Five protons and five neutrons in the 0f7/2 shell with an attraction in J = 1 pairs alone: bounds on the lowest I = 4, T = 0 level

Five protons and five neutrons occupy one j = 7/2 orbit, a finite basis of 16 states. In MeV,
H = −n₁,
where n_J counts the pairs of angular momentum J = 0, …, 7 (isospin 1 for even J, 0 for odd). The lowest level thus has as many J = 1 pairs as its quantum numbers permit. Bound E, the lowest of the eight levels with total spin I = 4 and isospin T = 0.

Bounds are rounded outwards (lower ones down, upper ones up). Gaps and percentages come from the printed numbers.

⟨H⟩ depends only on the mean n_J ≥ 0, so minimizing it under any conditions that every state obeys bounds E from below. There are 10·9/2 = 45 pairs, so E ≥ 45·(−1) = −45. Written as a sum over pairs, T² fixes Y = n₀ + n₂ + n₄ + n₆ at T(T + 1)/2 + 3·10·8/8 = 30. Likewise I² fixes X = 2 n₁ + 6 n₂ + 12 n₃ + 20 n₄ + 30 n₅ + 42 n₆ + 56 n₇ at I(I + 1) + 10·8·j(j + 1) = 20 + 1260 = 1280. These sum rules give −15.00, at n₁ = 15, n₄ = 5/11 and n₆ = 325/11.

The square of the rank-k multipole operator (k = 2, …, 7) can't be negative. Recoupled into pairs, it is G_k = 10 + 2 Σ R_k(J) n_J ≥ 0, with R_k(J) = −8(−1)^J{7/2 7/2 J; 7/2 7/2 k} (a 6j symbol). The isovector one (k ≥ 1) is G′_k = 30 + 2 (Σ_(J even) − 3 Σ_(J odd)) R_k(J) n_J ≥ 0. The six holes form pairs too. In a channel of w = 2J + 1 (singlet) or 3(2J + 1) (triplet) states, reordering the operators counts h_J = n_J + w(1 − 2·10/16) ≥ 0 of them, so n₀ ≥ 3/4, n₁ ≥ 3/4, n₂ ≥ 15/4, n₃ ≥ 7/4, n₄ ≥ 27/4, n₅ ≥ 11/4, n₆ ≥ 39/4 and n₇ ≥ 15/4. The SO(5) quasi-spin Casimir gives n₀ = [(10 − v)(12 − v)/4 + t(t + 1)]/8 at seniority v and reduced isospin t. State counting allows (v, t) = (4, 1) and (6, 0), with n₀ = 7/4 and 3/4, so n₀ ≤ 7/4.

Of these 22 inequalities the minimum violates eleven. Each step imposes the violated one that raises the bound most. Only the closest runners-up are named, and bounds come from the unrounded minima.
1. G′₇ = 30 − (12870 n₀ + 30030 n₁ + 6006 n₂ + 8190 n₃ + 910 n₄ + 630 n₅ + 30 n₆ + 6 n₇)/6435 is −40.2 there. Imposing G′₇ ≥ 0 gives E ≥ −5.86, at n₁ ≈ 5.85, n₄ ≈ 12.10, n₅ ≈ 9.15 and n₆ ≈ 17.90. In its place, G′₂ (which was −63) would give −8.64, G₃ (which was −39) would give −8.91 and G′₄ (which was −22) would give −10.93.
2. Imposing n₂ ≥ 15/4 gives E ≥ −5.26, at n₁ ≈ 5.25, n₂ = 15/4, n₄ ≈ 6.73, n₅ ≈ 9.75 and n₆ ≈ 19.52. In its place, n₃ ≥ 7/4 would give −5.43, n₀ ≥ 3/4 would give −5.56 and G₂ (which was −10) would give −5.78.
3. Imposing n₃ ≥ 7/4 gives E ≥ −4.83, at n₁ ≈ 4.83, n₂ = 15/4, n₃ = 7/4, n₄ ≈ 5.83, n₅ ≈ 8.42 and n₆ ≈ 20.42. In its place, n₀ ≥ 3/4 would give −4.96.
4. Imposing n₀ ≥ 3/4 gives E ≥ −4.54, at n₀ = 3/4, n₁ ≈ 4.53, n₂ = 15/4, n₃ = 7/4, n₄ ≈ 4.78, n₅ ≈ 8.72 and n₆ ≈ 20.72. In its place, G′₄ (which was −13) would give −4.77.
5. G₃ = 10 − (462 n₀ + 286 n₁ + 22 n₂ − 186 n₃ − 202 n₄ + 6 n₅ + 238 n₆ − 98 n₇)/231 is −13.5 there. Imposing G₃ ≥ 0 gives E ≥ −4.46, at n₀ = 3/4, n₁ ≈ 4.460, n₂ = 15/4, n₃ = 7/4, n₄ ≈ 10.642, n₅ ≈ 3.906, n₆ ≈ 14.858 and n₇ ≈ 4.885. In its place, n₇ ≥ 15/4 would give −4.48.
6. G′₂ = 30 + (210 n₀ − 510 n₁ + 98 n₂ − 30 n₃ − 70 n₄ + 330 n₅ − 70 n₆ − 294 n₇)/105 is −5.56 there. Imposing G′₂ ≥ 0 gives E ≥ −4.12, at n₀ = 3/4, n₁ ≈ 4.11, n₂ = 15/4, n₃ = 7/4, n₄ ≈ 10.53, n₅ ≈ 4.72, n₆ ≈ 14.97 and n₇ = 53/12.
Now all 22 hold, and G′₇ is no longer tight. The linear program's multipliers give a certificate, in which no term after the first is negative in this sector. Using Σ n_J = 45,
H = −1727/420 + (1/5) h₂ + (11/35) h₃ + (7/15) h₀ + (11/80) G₃ + (1/16) G′₂ + (7/30) (Y − 30) + (1/84) (X − 1280) ≥ −1727/420.
Leaving out one group at a time, the linear program falls to −4.96 without the G′_k, to −4.59 without the hole pairs and to −4.48 without the odd-rank G_k, and can spare seniority or the even-rank G_k.

Trial states in this sector bound E from above. One of greatest G₂, with n_J ≈ 1.53, 1.50, 6.50, 2.94, 9.71, 3.77, 12.26, 6.79, gives E ≤ −1.49. The best I = 4, T = 0 vector in 186 determinants (0.2 s), with n_J ≈ 0.82, 2.34, 5.43, 3.06, 9.57, 4.55, 14.18, 5.05, gives E ≤ −2.34. The best vector's excess of 1.78 MeV over −4.12 comes from the certificate's terms (multiplier times value in the unrounded state), led by (1/16)·8.77 for G′₂ (31%), (11/80)·3.19 for G₃ (25%), (11/35)·1.31 for h₃ (23%) and (1/5)·1.68 for h₂ (19%).

For O of the form a†a†a† (T1) or a†a†a (T2), the three-body terms of O†O + OO† ≥ 0 cancel, which leaves 37 matrix conditions on the n_J, of size ≤ 8. Step 6 violates 17, above all T2 at rank 1/2 and isospin 1/2. That one implies −59 n₀ − 106 n₁ − 6 n₂ + 199 n₃ + 87 n₄ − 46 n₅ − 61 n₆ + 30 n₇ ≥ 0, where step 6 has −236, and this cut alone gives −3.71. With all 37, a minimum (uncertified) has n_J ≈ 0.75, 3.23, 4.43, 2.79, 9.92, 4.37, 14.90, 4.61.
conditions | E ≥ | gap | time
sum rules | −15.00 | 1161% | <1 ms
linear program | −4.12 | 163% | 2 ms
+ T1 | −4.05 | 157% | 40 ms
+ T2 | −3.24 | 83% | 80 ms
Gaps to the upper bound are shares of the 1.09 MeV of binding below −1.25, the mean energy of all T = 0 states. So −3.24 ≤ E ≤ −2.34 MeV, with the lower bound from the T2 row, whose own certificate isn't printed.

Nearby spins have these numbers of levels, two lower bounds and upper bound.
I | levels | linear program | + T1, T2 | E ≤
1 | 7 | −4.33 | −3.37 | −2.54
2 | 4 | −4.28 | −3.37 | −2.09
3 | 12 | −4.21 | −3.32 | −3.11
4 | 8 | −4.12 | −3.24 | −2.34
5 | 12 | −4.00 | −3.13 | −2.77
6 | 9 | −3.85 | −3.00 | −2.00
7 | 11 | −3.69 | −2.84 | −2.27
8 | 6 | −3.50 | −2.67 | −1.73
The lowest T = 0 level lies at or below −3.11. Run on all 14 possible spins, listed or not, the linear program leaves I ≤ 9 for it, the least bound among the rest being −3.05 at I = 10. Adding T1 and T2 leaves I ≤ 5, the least bound among the rest being −3.05 at I = 10, where only the linear program was run.